A one-dimensional cluster A₄B with contact forces

The real line holds four bosons A of mass 1 and one particle B of mass 3. H = Σpᵢ²/2mᵢ + Σgᵢⱼδ(xᵢ − xⱼ) over ten pairs (ħ = 1), where g(AA) = −3 and g(AB) = −1. Is A₄B stable, and where is the bottom E of its spectrum?

Decimal bounds, including those on the margin of stability, are rounded outwards (lower ones down, upper ones up). Percentages come from the printed bounds.

A pair of reduced mass μ has the cusp exp(−κ|x|), with κ = −μg: κ(AA) = 3 × 1/2 = 3/2 and κ(AB) = 1 × 3/4 = 3/4. So A₂ is bound at −½ × 3/2 × 3 = −9/4 and AB is bound at −½ × 3/4 × 1 = −3/8.

Hall–Post: the internal kinetic energy is the sum of the pairs' relative ones with weights (mᵢ + mⱼ)/7, and each weight divides that pair's energy. That gives E ≥ −6 × (9/4)/(2/7) − 4 × (3/8)/(4/7) = −399/8 = −49.8750.

Barta: E is at least the least Hψ/ψ of any positive ψ. The product ψ of the ten cusps cancels every δ, and decays in each gap at the rate a = Σκ of the pairs spanning it. With vᵢ = −∂ᵢ ln ψ/mᵢ, the three orderings up to reflection have
ordering | a | v | Hψ/ψ = −Σ½mv² | probability
AAAAB | 21/4, 15/2, 27/4, 3 | −21/4, −9/4, 3/4, 15/4, 1 | −441/32 − 81/32 − 9/32 − 225/32 − 3/2 = −201/8 | 35/64
AAABA | 21/4, 15/2, 27/4, 21/4 | −21/4, −9/4, 3/4, 1/2, 21/4 | −441/32 − 81/32 − 9/32 − 3/8 − 441/32 = −123/4 | 5/16
AABAA | 21/4, 15/2, 15/2, 21/4 | −21/4, −9/4, 0, 9/4, 21/4 | −441/32 − 81/32 − 81/32 − 441/32 = −261/8 | 9/64
The least value, in AABAA, proves E ≥ −261/8 = −32.6250. The probabilities go as 1/Πa, halved for AABAA with no separate mirror image, and averaging gives E ≤ −447/16 = −27.9375.

The v need not be a gradient. Squaring ∂ᵢ + mᵢvᵢ proves E ≥ −max Σ½mv² whenever the separation speeds of two neighbours, before and after their exchange, add up to at least −2g: 6 for AA and 2 for AB. The optimum rounds to this, with v reversed and negated in mirror images.
ordering | v | Σ½mv²
AAAAB | −5.63, −2.63, 0.37, 3.37, 1.5 | 28.4288
AAABA | −5.29, −2.29, 0.71, 0.75, 4.62 | 28.3821
AABAA | −4.96, −1.96, 0, 1.96, 4.96 | 28.4432
In AAAAB, for instance, AA has 2 × 3 = 6 and AB has −1.87 + 3.87 = 2 with AAABA. Hence E ≥ −28.4432.

For an upper bound, let the rate in a gap depend freely on the two groups that it separates: a = 5.2 for A–A₃B, 4 for B–A₄, 7.6 for A₂–A₂B and 7.2 for AB–A₃.
ordering | probability | v | Σ½mv² | contacts Σga
AAAAB | 0.4687 | −5.2, −2.4, 0.4, 3.2, 4/3 | 24.27 | −15.6 − 22.8 − 21.6 − 4 = −64
AAABA | 0.3605 | −5.2, −2.4, 0.4, 2/3, 5.2 | 30.67 | −15.6 − 22.8 − 7.2 − 5.2 = −50.8
AABAA | 0.1708 | −5.2, −2.4, 0, 2.4, 5.2 | 32.80 | −15.6 − 7.6 − 7.6 − 15.6 = −46.4
The unrounded entries give E ≤ −28.2039, and sums of 3, 8 and 24 such functions, with identical particles told apart and then symmetrized, give −28.2679, −28.3017 and −28.3170 (11 s).

Against E ≤ −28.3170, relative gaps are 76% for Hall–Post, 15% for Barta and 0.34% for the unrounded v, whose bound is −28.4132 (10 ms). Uncertified, the optimum's multipliers (and the trial state) give probability 0.407 (0.436) to AAAAB, 0.396 (0.379) to AAABA and 0.197 (0.185) to AABAA, while ⟨δ⟩ is 2.65 (2.64) for AA and 2.28 (2.26) for AB.

The same bound on the fragments gives thresholds of −45/2 for B + A₄, at least −12.3223 for A + A₃B, −75/8 for AB + A₃ and at least −5.9777 for A₂ + A₂B. So A₄B is stable, by at least 5.8170 and at most 5.9132, against B + A₄.